Bounds on the charge gap of 1-phenylbutadiene in the extended Hubbard model

The molecule is C₁₀H₁₀, with the SMILES C=CC=Cc1ccccc1. Its 10 carbons, numbered in that order, have one π orbital each, and the 10 bonds are 1–2–…–10 and 5–10. The Hamiltonian is H = −t Σ hᵢⱼ + U Σ nᵢ↑nᵢ↓ + V Σ (nᵢ − 1)(nⱼ − 1), where hᵢⱼ = Σσ (c†ᵢσ cⱼσ + h.c.) hops along a bond. Here t = 1, U = 4 and V = 1.5 on the bonds, so energies are in units of t.

E(N) is the lowest energy of this finite lattice model with N π electrons and any spin. We bound Δ = E(11) + E(9) − 2E(10), the model's ionization energy less its electron affinity.

Bounds are rounded outwards (lower ones down, upper ones up). Differences and percentages come from the printed numbers.

The Hückel levels are ±2.154, ±1.650, ±1.188, ±1 and ±0.474, so 10 free electrons close a shell below a gap of 0.948. Atom by atom, the frontier orbitals are (0.53, 0.25, −0.41, −0.45, 0.20, 0.27, −0.07, −0.30, −0.07, 0.27) at −0.474 and (0.53, −0.25, −0.41, 0.45, 0.20, −0.27, −0.07, 0.30, −0.07, −0.27) at 0.474. The interaction alone is least for occupations such as 1111111110, 1111111111 and 2111111111, with 9, 10 and 11 electrons. The graph is bipartite, so particle–hole symmetry gives E(11) = E(9) + 4.

energy | N = 9 | N = 10 | N = 11 | second difference
free electrons | −12.458 | −12.932 | −12.458 | 0.948
least interaction energy | 0 | 0 | 4 | 4
best determinant found (upper bounds) | −7.636 | −6.566 | −3.636 | 1.860
Lanczos vector (upper bounds) | −8.661 | −7.713 | −4.661 | 2.104

The Lanczos vectors have spins 1/2, 0 and 1/2. To prove Δ > 0, lower bounds on E(9) and E(11) must add up to more than 2×(−7.713) = −15.426. For each N we minimize ⟨H⟩ over moments for which ⟨A†B⟩ is a positive semidefinite matrix and ⟨A†(Σnᵢ − N)⟩ = 0, averaging over the symmetry (6↔10, 7↔9), and verify the dual solution in interval arithmetic. For N = 9 and 11 every multiplet has a member with total Sᶻ = ½, so that is fixed too. Rung 0 draws A and B from 1, cᵢσ, nᵢ, nᵢ↑nᵢ↓, cᵢ↑cᵢ↓ and the spins Sᵢ, and each later rung adds a family, all together with adjoints, spin-rotated images and i ↔ j.

rung | added | most moments | seconds | E(9) ≥ | E(10) ≥ | E(11) ≥ | Δ ≥ | Δ ≤
0 | – | 421 | 0.7 | −13.587 | −12.933 | −9.587 | −7.748 | 12.544
1 | nᵢ↓cᵢ↑ on the 10 atoms | 603 | 1.0 | −12.086 | −10.846 | −8.086 | −4.746 | 8.370
2 | c†ᵢσ cⱼσ′ and cᵢσ cⱼσ′ on the 10 bonds | 1481 | 7.3 | −9.622 | −8.374 | −5.622 | 0.182 | 3.426
3 | Sᶻᵢcⱼ↑ + S⁻ᵢcⱼ↓ on the 10 bonds | 2019 | 13 | −9.494 | −8.242 | −5.494 | 0.438 | 3.162
4 | nᵢcⱼ↑ on the 10 bonds | 2879 | 27 | −9.288 | −8.087 | −5.288 | 0.850 | 2.852
5 | c†ⱼ↓cᵢ↑cᵢ↓ on the 10 bonds | 4021 | 55 | −9.160 | −8.007 | −5.160 | 1.106 | 2.692

Rung 2 is the first to prove Δ > 0. By the last, 10 electrons are favoured over both 9 and 11 for every chemical potential between −7.713 + 9.160 = 1.447 and −5.160 + 7.713 = 2.553. From rung 5 on, the interaction provably widens the free gap of 0.948. The last brackets on the three energies are 0.499, 0.294 and 0.499 wide, which makes that on Δ 1.586 wide, or 75% of the trial states' |Δ|.

Rung 4 gives these bounds when it is told less about the sector.

rung 4 with | E(9) ≥ | E(10) ≥ | E(11) ≥ | Δ ≥ | Δ ≤
no condition on Sᶻ | −9.401 | −8.087 | −5.401 | 0.624 | 2.852
only ⟨Σnᵢ⟩ = N | −9.402 | −8.087 | −5.402 | 0.622 | 2.852

These are some of the last rung's uncertified moments, with the symmetry-averaged trial states' in brackets.

moment | N = 9 | N = 10 | N = 11
⟨n₁⟩ | 0.880 (0.860) | 1.000 (1.000) | 1.120 (1.140)
⟨n₂⟩ | 0.929 (0.931) | 1.000 (1.000) | 1.071 (1.069)
⟨n₃⟩ | 0.886 (0.870) | 1.000 (1.000) | 1.114 (1.130)
⟨n₄⟩ | 0.855 (0.793) | 1.000 (1.000) | 1.145 (1.207)
⟨n₅⟩ | 0.939 (0.972) | 1.000 (1.000) | 1.061 (1.028)
⟨n₆⟩ | 0.875 (0.869) | 1.000 (1.000) | 1.125 (1.131)
⟨n₇⟩ | 0.944 (0.993) | 1.000 (1.000) | 1.056 (1.007)
Σ⟨nᵢ↑nᵢ↓⟩ | 1.188 (1.314) | 1.549 (1.586) | 2.188 (2.314)

For other values of V rung 3 gives:

V | E(9) | E(10) | E(11) | Δ ≥ | trial Δ | Δ ≤
0 | [−7.465, −6.947] | [−6.241, −5.920] | [−3.465, −2.947] | 0.910 | 1.946 | 2.588
0.5 | [−8.034, −7.392] | [−6.782, −6.409] | [−4.034, −3.392] | 0.750 | 2.034 | 2.780
1 | [−8.690, −7.944] | [−7.419, −6.990] | [−4.690, −3.944] | 0.600 | 2.092 | 2.950
2 | [−10.631, −9.706] | [−9.387, −8.721] | [−6.631, −5.706] | 0.180 | 2.030 | 3.362
4 | [−22.938, −22.456] | [−22.836, −22.450] | [−18.938, −18.456] | 3.024 | 3.988 | 4.760